Weighted clusters for the spin-1/2 Heisenberg model on a modulated square lattice, J = (1, 0.2, 0.5)

Spins 1/2 sit on an infinite square lattice with a periodic pattern of couplings. Its 2D cell has eight sites (A1 to A4, B1 to B4), and B2(−1,0) is B2 shifted by (−1,0) cells. Each cell's 16 bonds form three symmetry classes:
class 1, J₁ = 1: A1–A2, A1–A4, A2–A3, A3–A4 (making squares)
class 2, J₂ = 0.2: A1–B2(−1,0), A1–B3, A2–B1, A2–B4(0,−1), A3–B2, A3–B3(1,0), A4–B1(0,1), A4–B4 (making squares)
class 3, J₃ = 0.5: B1–B2(−1,−1), B1–B3, B2–B4, B3–B4(−1,−1) (making squares)
H = Σ J Sᵢ·Sⱼ counts each bond once, with ħ = 1. Bound the ground-state energy per site, e.

Bounds are rounded outwards (lower ones down, upper ones up). Unless stated otherwise, gaps and percentages come from the printed numbers.

Let c₁, c₂, c₃ be the means of ⟨S·S⟩ over each class. Then e = 0.5 c₁ + 0.2 c₂ + 0.25 c₃. Adding angular momenta shows 2c₁ ≥ −1 on a two-arm star (A1, A2, A4), 2c₃ ≥ −1 on a two-arm star (B1, B3, B2(−1,−1)) and 2c₁ + c₂ ≥ −5/4 on a three-arm star (A1, A2, A4, B3). Multiplying by 0.05, 0.125 and 0.2 and summing gives e ≥ −0.4250.

Any state bounds e from above. These repeat a unit along the given cell vectors, perhaps with commuting or disjoint gates on top, so that interval arithmetic can evaluate them on the infinite lattice.
optimized unit | repeated by | e ≤
eight unentangled spins | (1,0) (0,1) | −0.2375 + 10⁻⁶
eight spins with 16 commuting gates exp(−iθSᶻSᶻ), one a bond, in local axes | (1,0) (0,1) | −0.3356
one 16-site cluster | (1,1) (1,−1) | −0.3783
one 16-site cluster joined by three 4-site gates | (1,1) (1,−1) | −0.3784

For Anderson's cluster bound, spread one cell's total couplings, 4 for c₁, 1.6 for c₂ and 2 for c₃, over the matching terms in a cluster, to make an operator W. Averaged over its symmetry copies, ⟨W⟩ = 8e in the ground state, so e ≥ λ/8 for its lowest eigenvalue λ. The weights can be tuned, and other terms added with weights that cancel over equivalent places, since neither changes that average. These are six of 49 clusters tried with tuned weights, each the best trade-off of bound and simplicity in its size range, except IV, picked as a weaker contrast:
I, a class-2 bond with four of its six neighbours: A1, B2(−1,0), A4, B1(0,1), A3(−1,0), A2
II, a class-2 bond with its six neighbours: A1, B2(−1,0), A3(−1,0), B3, A4, B1(0,1), A2, B4(−1,0)
III, a class-2 bond with its six neighbours and three further sites: A1, B2(−1,0), A3(−1,0), B3, A4, B1(0,1), A2, B4(−1,0), A3, B1, B3(0,1)
IV, a class-3 square with its eight neighbours: B1, B3, B4(−1,−1), B2(−1,−1), A1, A2, A1(0,−1), A2(−1,0), A3(−1,0), A4(0,−1), A3(−1,−1), A4(−1,−1)
V, A1 with its four neighbours and eight further sites: A1, A2, A4, A3, B3, B2(−1,0), A3(−1,0), B1, B1(0,1), B4(−1,0), B4(−1,−1), B3(0,1), B2(−1,−1)
VI, a class-2 square with its eight neighbours and four further sites: A1, B3, A3(−1,0), B2(−1,0), A2, A4, A2(−1,0), A4(−1,0), A3, A1(−1,0), B1, B1(0,1), B4(−1,0), B4(−1,−1), B3(0,1), B2(−1,−1)

The table has certified lower bounds on e, with the number of free weights in brackets. The gap is from a row's best bound to the best trial state's energy, relative to that energy's magnitude, 0.3784.
cluster | sites | bonds by class | equal weights | tuned weights | added pair terms | added four-site terms | gap | seconds
I | 6 | 2+3+1 | −0.4566 | −0.4523 (3) | −0.4523 (5) | −0.4523 (6) | 20% | <0.1
II | 8 | 2+5+2 | −0.4289 | −0.3960 (6) | −0.3942 (13) | −0.3940 (52) | 4.1% | 0.2
III | 11 | 4+6+5 | −0.4046 | −0.3881 (12) | −0.3867 (34) | not run | 2.2% | 0.8
IV | 12 | 4+8+4 | −0.5088 | none free | none free | none free | 34% | 0.1
V | 13 | 4+6+8 | −0.3961 | −0.3875 (6) | −0.3862 (21) | not run | 2.1% | 3
VI | 16 | 8+8+8 | −0.3898 | −0.3864 (3) | −0.3859 (12) | not run | 2.0% | 18
On VI, tuned weights close 30% of the gap from −0.3898 and added pair terms 4.4%. The 11 sites of III beat the 12 of IV by 0.1221.

Number the sites of III from 1 to 11. Each row's terms share its weight evenly.
for | terms | equal weight | mean in a ground state of that W | tuned weight
c₁ | 1–5 | 1 | −0.480 | 1.527
c₁ | 1–7 | 1 | −0.480 | 1.456
c₁ | 5–9 | 1 | −0.495 | 0.548
c₁ | 7–9 | 1 | −0.491 | 0.469
c₂ | 1–2 | 4/15 | −0.116 | 0.665
c₂ | 1–4 | 4/15 | −0.134 | 0.365
c₂ | 2–3 | 4/15 | −0.253 | 0.224
c₂ | 3–4 | 4/15 | −0.313 | −0.021
c₂ | 5–6 | 4/15 | −0.114 | 0.253
c₂ | 7–10 | 4/15 | −0.139 | 0.114
c₃ | 2–6 | 0.4 | −0.455 | 0.869
c₃ | 2–8 | 0.4 | −0.446 | 0.733
c₃ | 4–10 | 0.4 | −0.621 | −0.016
c₃ | 6–11 | 0.4 | −0.481 | 0.28
c₃ | 8–11 | 0.4 | −0.507 | 0.134
Equal weights let c₃ be −0.621 on 4–10 but −0.446 on the equivalent 2–8. Tuning gives these two terms the weights −0.016 and 0.73, and both means become −0.478 in a mixture of the tuned W's lowest states. For total Sᶻ = 1/2, 3/2, 5/2, 7/2, 9/2, W's lowest levels are −3.1044, −3.1040, −2.8573, −2.1852, −0.8885, and no other sector goes below the least of them. With these rounded weights, interval Cholesky factorization proves W ≥ −3.1045, so e ≥ −0.3881.

That optimum still tells apart operators that the lattice makes equivalent. Added terms equalize the sets (a), (b) and (c) in turn, each the best of up to four tried, using ten of the 22 further free weights.
set | added terms | mean just before its turn | weight
(a) | S·S on 1–6 | 0.113 | −0.18
(a) | S·S on 1–10 | 0.105 | −0.37
(a) | S·S on 2–5 | 0.117 | 0.44
(a) | S·S on 3–8 | 0.135 | 0.07
(a) | S·S on 4–7 | 0.133 | 0.04
(b) | S·S on 2–9 | −0.110 | 0.22
(b) | S·S on 4–9 | −0.124 | −0.06
(b) | S·S on 5–10 | −0.125 | −0.16
(b) | S·S on 6–7 | −0.121 | 0
(c) | S·S on 1–8 | 0.102 | −0.18
(c) | S·S on 3–6 | 0.108 | 0.05
(c) | S·S on 3–10 | 0.187 | 0.01
(c) | S·S on 5–11 | 0.107 | 0.12
The 15 earlier weights are now 1.49, 1.94, 0.06, 0.51, 0.72, 0.36, 0.31, −0.01, 0.14, 0.08, 0.92, 0.79, −0.02, 0.22, 0.09. With this rounding, W ≥ −3.0980, so e ≥ −0.3873, a gain of 0.0008. With unrounded weights, the three steps bring 59%, 21% and 20% of the gain. The table's −0.3867 comes from a separate certificate, with all 34 free weights tuned to seven decimals.

The best lower bound is the table's entry for VI with added pair terms, whose certificate isn't printed. So −0.3859 ≤ e ≤ −0.3784, which is 0.1409 to 0.1484 below the unentangled state's −0.2375. Quantum Monte Carlo on 800 sites at temperature 1/40 gives an uncertified −0.3818 ± 0.0001, 55% of the way from the lower bound to the upper.
uncertified mean | optimum of cluster VI | best trial state | difference × coefficient in e
c₁ | −0.4847 | −0.4951 | −0.0052
c₂ | −0.1153 | −0.0359 | 0.0159
c₃ | −0.4815 | −0.4948 | −0.0033
The last column adds up to 0.0074, which differs from cluster VI's gap of 0.0075 owing to rounding.

Retuning cluster V, without added terms, at other values of J₃ gives these bounds, beside its uncertified means:
J₃ | e ≥ | c₁ | c₂ | c₃
−0.1 | −0.2727 | −0.48 | −0.13 | 0.16
0.1 | −0.2951 | −0.46 | −0.21 | −0.42
0.3 | −0.3401 | −0.48 | −0.16 | −0.47
0.7 | −0.4357 | −0.49 | −0.11 | −0.49
0.9 | −0.4845 | −0.49 | −0.10 | −0.49
1.3 | −0.5827 | −0.49 | −0.08 | −0.49
Used as a trial state at another J₃, the original ground state has energy e + (0.5 c₃)(J₃ − 0.5), which can't be below that row's bound. Since e ≤ −0.3784, J₃ = 1.3 gives c₃ ≥ (−0.5827 + 0.3784)/0.4 ≥ −0.511 and J₃ = 0.1 gives c₃ ≤ (−0.2951 + 0.3784)/(−0.2) ≤ −0.416.